Vibrational levels v = 0 to 7 of ²⁴Mg²⁰⁶Pb

The ³Σ⁻ state of ²⁴Mg²⁰⁶Pb, not rotating and with electron spin ignored, is modelled in cm⁻¹ on the whole line by

H = −1.538 d²/dx² + V, V = 6560y² + 400y³ − 300y⁴ − 300y⁵ + 100y⁶, y = 1 − e⁻ˣ < 1.

Here x = 1.4(r − 2.823) for a bond length r in Å, and the reduced mass 21.483 u gives the kinetic coefficient K = 1.538. V was fitted to CCSD(T)/def2-TZVPP energies from 2.53 to 3.39 Å (rms error 0.7 cm⁻¹ about its unrounded minimum) and made to keep a single well outside that range; the rounded numbers define H.

Enclose the eigenvalues E₀ < … < E₇. Could a single Morse curve have these 8 levels? All claims are about this model, not about experiment.

Bounds, including derived ones and any figure marked "at least", are rounded outwards (lower ones down, upper ones up). Unless stated otherwise, widths and differences come from the printed numbers.

A lower bound on E₇ from a trial function needs one on E₈ first. The Morse curve M = 6360(y + 0.008)² − 11 lies under V, since V − M ≈ 10.59 − 101.8y + 200y² + 400y³ − 300y⁴ − 300y⁵ + 100y⁶ is never negative for y ≤ 1 (Sturm's theorem). Its levels, 199.3872(v + ½) − 1.538(v + ½)² − 11, are lower bounds by the min–max principle: E₀ ≥ 88.3, E₁ ≥ 284.6, E₂ ≥ 477.8, E₃ ≥ 668.0, E₄ ≥ 855.0, E₅ ≥ 1039.1, E₆ ≥ 1220.0, E₇ ≥ 1397.8 and E₈ ≥ 1572.6.

As trial functions take φ_v = exp(−(64.83 − v)x − 65.1e⁻ˣ) L_v^(129.66 − 2v)(130.2e⁻ˣ), with L a Laguerre polynomial. They are the eigenfunctions of a Morse curve close to 6518.1(y + 0.00353)², and their mean energies ε and variances σ² are rational. Kato's inequalities, ε − σ²/(β − ε) ≤ E_v ≤ ε + σ²/(ε − α) for E_(v−1) ≤ α < ε < β ≤ E_(v+1), pass each level's best bound so far to its neighbour. Going down, the first step is 1421.1094 − 47.309/(1572.6 − 1421.1094) for E₇. Going up from E₀ ≤ 100.083, the first step is 297.9048 + 23.841/197.8218 for E₁.

v | ε | σ² | lower | upper
0 | 100.0825 | 11.01 | 100.026 | 100.083
1 | 297.9048 | 23.841 | 297.782 | 298.026
2 | 492.7103 | 24.394 | 492.582 | 492.836
3 | 684.4877 | 20.340 | 684.379 | 684.594
4 | 873.2264 | 17.32 | 873.133 | 873.319
5 | 1058.9160 | 19.28 | 1058.810 | 1059.020
6 | 1241.5468 | 28.787 | 1241.386 | 1241.705
7 | 1421.1094 | 47.309 | 1420.797 | 1421.374

Lehmann's method uses all functions at once: if (H − λ)(H − 1572.6) is negative on a j-dimensional space, at least j levels lie between λ and 1572.6, and as at most 8 lie below that, E_(8−j) > λ. Take exp(−(57.83 + k)x − 65.1e⁻ˣ) for k = 0, …, N − 1, which span φ₀ to φ₇ at N = 8. With Ritz values from above, the widths for some of the levels, in parts per million of the fundamental (197.9 cm⁻¹), are as follows. The first row is the table above, and the others are taken before rounding. Only the first row's time includes optimizing the exponents.

functions | E₀ | E₁ | E₃ | E₅ | E₆ | E₇ | time
one each | 290 | 1200 | 1100 | 1100 | 1600 | 2900 | 700 ms
N = 8 | <0.001 | 0.0083 | 5.6 | 140 | 320 | 1200 | 9 ms
N = 12 | <0.001 | <0.001 | <0.001 | 0.0010 | 0.0026 | 2.8 | 10 ms
N = 16 | <0.001 | <0.001 | <0.001 | <0.001 | <0.001 | <0.001 | 20 ms

For v = 2, 3 and 4, ε is provably below E_v (by up to 0.013), so the mean alone would have been a false upper bound. The best of these enclosures for ²⁴Mg²⁰⁶Pb, rounded outwards, are:

v | E_v | E_v − 2E_(v−1) + E_(v−2)
0 | [100.02940, 100.02941] | –
1 | [297.89304, 297.89305] | –
2 | [492.71915, 492.71916] | [−3.03755, −3.03751]
3 | [684.50076, 684.50077] | [−3.04452, −3.04448]
4 | [873.23086, 873.23087] | [−3.05153, −3.05149]
5 | [1058.90244, 1058.90245] | [−3.05854, −3.05850]
6 | [1241.50851, 1241.50852] | [−3.06553, −3.06549]
7 | [1421.04212, 1421.04213] | [−3.07248, −3.07244]

A Morse spectrum has equal second differences, so these levels are not one. Extrapolating it from the lowest three gives 21E₂ − 35E₁ + 15E₀ for v = 7. That lies in [1421.28640, 1421.28711], and is too high by at least 0.24 cm⁻¹.

Gaps and ratios use the printed bounds unless stated. Intermediate decimals and uncertified values are each rounded from full precision.